Relaxation rate of a facilitated spin chain with additive rates

In equilibrium the sites of an infinite chain independently hold 0 or 1, with probabilities 1/5 and 4/5. Site i is redrawn at a rate equal to the number of the sets {i − 1} and {i + 1, i + 2, i + 3} that hold only 1's. Bound the generator's gap Δ.

All bounds are rounded outwards (lower ones down, upper ones up). The percentage width comes from the printed bounds.

Minus the generator is H = Σhᵢ, where hᵢ = g(1 − average over site i), and the rate g depends on the context, which is written with a dot for that site. A site with 111 on its right is always mobile, so that string can spread to free any site, and only constants are invariant.

On 2 free sites (in parentheses) between fixed ones, the nonzero blocks of H are
0(00,01,10,11)111 (and 1 more with this spectrum): [[4,−4,0,0], [−1,5,0,−4], [0,0,8,−8], [0,−1,−2,3]]/5, characteristic polynomial x(25x³ − 100x² + 119x − 40), eigenvalues 0, 0.571, 1.34, 2.09
0(01,10,11)110: [[4,0,−4], [0,4,−4], [−1,−1,2]]/5, eigenvalues 0, 4/5, 6/5
0(10,11)000 (and 5 more with this spectrum): [[4,−4], [−1,1]]/5, eigenvalues 0, 1
1(00,01,10,11)000 (and 5 more with this spectrum): [[4,0,−4,0], [0,4,0,−4], [−1,0,5,−4], [0,−1,−1,2]]/5, characteristic polynomial x(x − 1)(5x² − 10x + 4), eigenvalues 0, (5 − √5)/5, 1, (5 + √5)/5
1(00,01,10,11)111: [[8,−4,−4,0], [−1,9,0,−8], [−1,0,9,−8], [0,−2,−2,4]]/5, characteristic polynomial x(5x − 9)(5x² − 21x + 20), eigenvalues 0, (21 − √41)/10, 9/5, (21 + √41)/10

On 3 free sites, the slowest blocks of H are
0(000,001,010,011,100,101,110,111)111: [[4,−4,0,0,0,0,0,0], [−1,5,0,−4,0,0,0,0], [0,0,8,−8,0,0,0,0], [0,−1,−2,7,0,0,0,−4], [0,0,0,0,8,−4,−4,0], [0,0,0,0,−1,9,0,−8], [0,0,0,0,−1,0,9,−8], [0,0,0,−1,0,−2,−2,5]]/5, eigenvalues 0, 0.397, 0.764, 1.35, 1.50, …
1(000,001,010,011,100,101,110,111)000 (and 3 more with this spectrum): [[4,0,0,0,−4,0,0,0], [0,4,0,0,0,−4,0,0], [0,0,8,−4,0,0,−4,0], [0,0,−1,5,0,0,0,−4], [−1,0,0,0,5,0,−4,0], [0,−1,0,0,0,5,0,−4], [0,0,−1,0,−1,0,6,−4], [0,0,0,−1,0,−1,−1,3]]/5, characteristic polynomial x(x − 1)²(5x² − 10x + 4)(25x³ − 100x² + 115x − 32), eigenvalues 0, 0.409, (5 − √5)/5, 1 (×2), (5 + √5)/5, …

Upper bounds. A test function Σₓe^(ikx)uₓ gives Δ ≤ f/S, its Dirichlet form over its variance, per site. Below, [w] is 1 where the string w occurs and 0 elsewhere. For u = [000000] at k = 0, f sums probability × rate × |change|² over one direction of each move that contributes: 00000(1→0)111 0.000131 × 1/5 × 1; 1(1→0)00000 16/78125 × 1/5 × 1. S is the Fourier sum of the covariances at all distances, and both come from unrounded values. The best few distinct bounds from each length of string, with k the best multiple of π/2 or π/3 for each u:
u | mean | covariance at distance 0, 1, … | k | S | f | Δ ≤
[0] | 1/5 | 4/25 | 0 | 4/25 | 656/3125 | 164/125
[00] | 1/25 | 24/625, 4/625 | 0 | 32/625 | 656/15625 | 41/50
[01] | 4/25 | 84/625, −16/625 | π | 116/625 | 3648/15625 | 912/725
[000] | 1/125 | 124/15625, 24/15625, 4/15625 | 0 | 36/3125 | 656/78125 | 164/225
[001] | 4/125 | 484/15625, −16/15625, −16/15625 | π/3 | 484/15625 | 576/15625 | 144/121
[0000] | 1/625 | 0.00160, 0.000317, 24/390625, 4/390625 | 0 | 928/390625 | 656/390625 | 41/58
[00000] | 1/3125 | 0.000320, 0.0000639, 0.0000127, 2.46×10⁻⁶, … | 0 | 0.000479 | 0.000336 | 0.702
[000000] | 1/15625 | 0.0000640, 0.0000128, 2.56×10⁻⁶, 5.08×10⁻⁷, … | 0 | 0.0000959 | 0.0000672 | 0.701
Optimizing u on 2, 3, 7, 9 sites (2, 4, 64, 256 parameters, 0.3 s) gives Δ ≤ 0.800, 0.635, 0.456, 0.430 at k = 0.

Lower bounds. Let εₘ be the least nonzero level of m consecutive terms with the worst fixed boundary. Terms more than 3 apart commute, so their products are ≥ 0, and ‖h‖ ≤ 2. Squaring the block and adding its translates, as Knabe did, then gives Δ ≥ (mεₘ − 3² × 2)/(m − 3), which no length below makes positive. More flexibly, a semidefinite program makes Σᵢⱼhᵢhⱼ/(m − |i − j|) − γΣhᵢ/m + Y⊗1 − 1⊗Y ≥ 0 on the block, where Y acts on the excited states of m − 1 terms, within each class of strings that they connect. Over all translates Y cancels and only distant products are missing, so H² ≥ γH and Δ ≥ γ.
m | largest matrix | εₘ ≥ | that boundary | unknowns in Y | γ | seconds
4 | 16 | 0.2965 | 0…111 | 331 | 0.0766 | 0.2
5 | 32 | 0.2390 | 0…110 | 1635 | 0.140 | 2
6 | 64 | 0.2079 | 0…110 | 7315 | 0.143 | 62
7 | 128 | 0.1900 | 0…110 | – | not run | 0.2
8 | 256 | 0.1787 | 0…110 | – | not run | 0.8

What mattered at m = 5. Each version of that inequality is limited by a worst block state (uncertified), whose products at distance 0, 1, … add up to about the best γ, in units of its energy. With Y = 0 it has 44, 28, 5, 15, 8% of its energy on successive terms, whereas Y forces equal shares.
version | % of its energy in the leading contexts | products by distance | γ
Y = 0 | 0·111: 74, 1·111: 22, 1·011: 3, 1·101: 1, the rest: <1 | 1.223, −0.304, −0.288, −1.069, 0.018 | none
no products beyond distance 3 | 0·111: 89, 1·111: 6, 1·101: 2, 1·110: 1, the rest: 2 | 1.058, −0.618, −0.070, −0.266 | 0.104
full | 0·111: 92, 1·111: 4, 1·101: 1, 1·011: 1, the rest: 2 | 1.041, −0.607, −0.078, −0.233, 0.017 | 0.140

So 0.143 ≤ Δ ≤ 0.430, a width of 67% of the upper bound.